Cluster expansion of a lattice gas on the star lattice: how to share the energy among clusters

The infinite star lattice has sites (0,−5), (−5,0), (5,0), (3,1), (1,3), (0,5), repeated with periods (4,4) and (−4,8), with metric R² = x² + xy + y². Each site has an occupation n = 0 or 1, and H = Σ V nᵢnⱼ + Σ W nᵢnⱼnₖ − Σ μ nᵢ, counting each pair once, with couplings labelled by symmetry class. W acts on every image of the equilateral triangle (4,−1), (5,0), (3,1) (1/3 per site).

class | R² | example | pairs per site
1 | 3 | (5,0) to (3,1) | 1
2 | 4 | (3,1) to (1,3) | 1/2
4 | 25 | (5,0) to (0,5) | 1

Bound the ground-state energy per site, E₀, for (V₁, V₂, V₄, W, μ) = (3, 1, −1, −1, 3), (3, 2, −1, 1, 6) and (12, 8, −4, 4, 13).

With spatial averages θ = ⟨n⟩, P = ⟨nᵢnⱼ⟩ and T = ⟨nᵢnⱼnₖ⟩, the energy per site is E = V₁P₁ + (1/2)V₂P₂ + V₄P₄ + (1/3)WT − μθ. If a cluster's energy ε averages to E over its symmetry images, then E₀ ≥ min ε. Equal shares divide each coefficient by the number of such terms in the cluster. Optimized shares, from a linear program, move weight between terms that are congruent under the lattice's symmetries. Consistent marginals also allow differences of congruent products that are not in H, which average to zero too. Every bound is checked exactly on all states. The clusters need not be nested, and a site's letter also stands for its value.

sites | cluster | terms in θ, P₁, P₂, P₄, T | states up to symmetry
6 | a (4,−1), b (5,0), c (3,1), d (1,3), e (−1,4), f (0,5) | 6, 6, 1, 2, 2 | 24
7 | a (4,−1), b (5,0), c (7,0), d (3,1), e (8,1), f (1,3), g (0,5) | 7, 5, 2, 2, 1 | 72
9 | a (4,−1), b (9,−1), c (5,0), d (7,0), e (3,1), f (8,1), g (1,3), k (−1,4), l (0,5) | 9, 9, 2, 4, 3 | 272
12 | a (5,−5), b (3,−4), c (4,−3), d (4,−1), e (9,−1), f (5,0), g (7,0), k (3,1), l (8,1), m (1,3), o (−1,4), p (0,5) | 12, 12, 3, 6, 4 | 752

The 6-site cluster can be checked by hand. The table below lists its states up to symmetry, with their sums of the terms in θ, P₁, P₂, P₄, T, and their energies.
For (3, 1, −1, −1, 3), equal shares for (θ, P₁, P₂, P₄, T) are (−1/2, 1/2, 1/2, −1/2, −1/6), which gives ε₁ ≥ −2. Adding (11/48)(a + b + e + f) − (11/24)(c + d) − (1/6)(ab + ef) + (1/12)(ac + bc + de + df), which averages to 0, gives ε₁′ ≥ −17/12.
For (3, 2, −1, 1, 6), equal shares are (−1, 1/2, 1, −1/2, 1/6), which gives ε₂ ≥ −4. Adding (1/3)(a + b + e + f) − (2/3)(c + d), which averages to 0, gives ε₂′ ≥ −19/6.
For (12, 8, −4, 4, 13), equal shares are (−13/6, 2, 4, −2, 2/3), which gives ε₃ ≥ −26/3. Adding (25/18)(a + b + e + f) − (25/9)(c + d) − (11/9)(ab + ef) + (11/18)(ac + bc + de + df), which averages to 0, gives ε₃′ ≥ −53/9.

abcdef | sums of its terms | 6ε₁ | 48ε₁′ | 6ε₂ | 6ε₂′ | 6ε₃ | 18ε₃′
000000 | 0, 0, 0, 0, 0 | 0 | 0 | 0 | 0 | 0 | 0
000001 | 1, 0, 0, 0, 0 | −3 | −13 | −6 | −4 | −13 | −14
000011 | 2, 1, 0, 0, 0 | −3 | −10 | −9 | −5 | −14 | −14
000100 | 1, 0, 0, 0, 0 | −3 | −46 | −6 | −10 | −13 | −89
000101 | 2, 1, 0, 0, 0 | −3 | −31 | −9 | −11 | −14 | −56
000111 | 3, 3, 0, 0, 1 | −1 | −8 | −8 | −8 | 1 | 3
001001 | 2, 0, 0, 0, 0 | −6 | −59 | −12 | −14 | −26 | −103
001011 | 3, 1, 0, 0, 0 | −6 | −56 | −15 | −15 | −27 | −103
001100 | 2, 0, 1, 0, 0 | −3 | −68 | −6 | −14 | −2 | −106
001101 | 3, 1, 1, 0, 0 | −3 | −53 | −9 | −15 | −3 | −73
001111 | 4, 3, 1, 0, 1 | −1 | −30 | −8 | −12 | 12 | −14
010001 | 2, 0, 0, 1, 0 | −9 | −50 | −15 | −11 | −38 | −64
010010 | 2, 0, 0, 0, 0 | −6 | −26 | −12 | −8 | −26 | −28
010011 | 3, 1, 0, 1, 0 | −9 | −47 | −18 | −12 | −39 | −64
010101 | 3, 1, 0, 1, 0 | −9 | −68 | −18 | −18 | −39 | −106
010110 | 3, 1, 0, 0, 0 | −6 | −44 | −15 | −15 | −27 | −70
010111 | 4, 3, 0, 1, 1 | −7 | −45 | −17 | −15 | −24 | −47
011011 | 4, 2, 0, 1, 0 | −9 | −65 | −21 | −19 | −40 | −106
011101 | 4, 2, 1, 1, 0 | −6 | −62 | −15 | −19 | −16 | −76
011110 | 4, 2, 1, 0, 0 | −3 | −38 | −12 | −16 | −4 | −40
011111 | 5, 4, 1, 1, 1 | −4 | −39 | −14 | −16 | −1 | −17
110011 | 4, 2, 0, 2, 0 | −12 | −68 | −24 | −16 | −52 | −100
110111 | 5, 4, 0, 2, 1 | −10 | −66 | −23 | −19 | −37 | −83
111111 | 6, 6, 1, 2, 2 | −5 | −40 | −16 | −16 | 2 | 6

For (3, 1, −1, −1, 3), take particles only where x + y ≡ 0, 3, 5 mod 8 (12-site cell). Its moments (θ, P₁, P₂, P₄, T) are (1/2, 1/6, 1/6, 1/2, 0), so E₀ ≤ −17/12. The table gives a lowest state of each cluster under equal shares, and its lower bounds. Gaps, in brackets, are relative to the ordering energy (a uniformly random configuration’s energy minus this one’s), −11/12 + 17/12 = 1/2. An entry “same” repeats the bound to its left.

sites | lowest state | equal | optimized | marginals
6 | 110011 | −2 (117%) | −17/12 | same
7 | 0101101 | −74/35 (140%) | −3/2 (17%) | −17/12
9 | 111011011 | −16/9 (72%) | −17/12 | same
12 | 110111011011 | −11/6 (83%) | −17/12 | same

So E₀ = −17/12. On 6 sites equal shares pick 110011, which, averaged over the cluster's symmetries, gives ⟨c⟩ = 0 but ⟨a⟩ = 1, although these are congruent. On 7 sites optimized shares still allow 0101101 (1/3) and 1011110 (2/3), which give ⟨abc⟩ = 1/3 but ⟨bce⟩ = 0.

For (3, 2, −1, 1, 6), take vacancies only where x + y ≡ 3 mod 4 (6-site cell). Its moments are (2/3, 1/3, 1/3, 1/2, 0), so E₀ ≤ −19/6. Gaps, in brackets, are relative to the ordering energy, −53/24 + 19/6 = 23/24.

sites | lowest state | equal | optimized | marginals
6 | 110011 | −4 (87%) | −19/6 | same
7 | 0101101 | −134/35 (69%) | −10/3 (17%) | −19/6
9 | 111011011 | −35/9 (75%) | −19/6 | same
12 | 110111011011 | −47/12 (78%) | −19/6 | same

So E₀ = −19/6. On 7 sites optimized shares still allow 0101101 (1/3) and 1011110 (2/3), which give ⟨abe⟩ = 0 but ⟨ace⟩ = 1/3.

For (12, 8, −4, 4, 13), take vacancies only where 8x + y ≡ 1, 4, 5, 8, 19, 31, 32, 35 mod 36 (18-site cell). Its moments are (5/9, 2/9, 1/9, 4/9, 0), so E₀ ≤ −53/9. Gaps, in brackets, are relative to the ordering energy, −10/3 + 53/9 = 23/9.

sites | lowest state | equal | optimized | marginals
6 | 110011 | −26/3 (109%) | −53/9 | same
7 | 0101101 | −316/35 (123%) | −6 (4.3%) | −53/9
9 | 110011011 | −23/3 (70%) | −53/9 | same
12 | 110111011011 | −89/12 (60%) | −53/9 | same

So E₀ = −53/9.

The linear programs for the two largest clusters took 0.1 s on 9 sites and 0.2 s on 12 sites.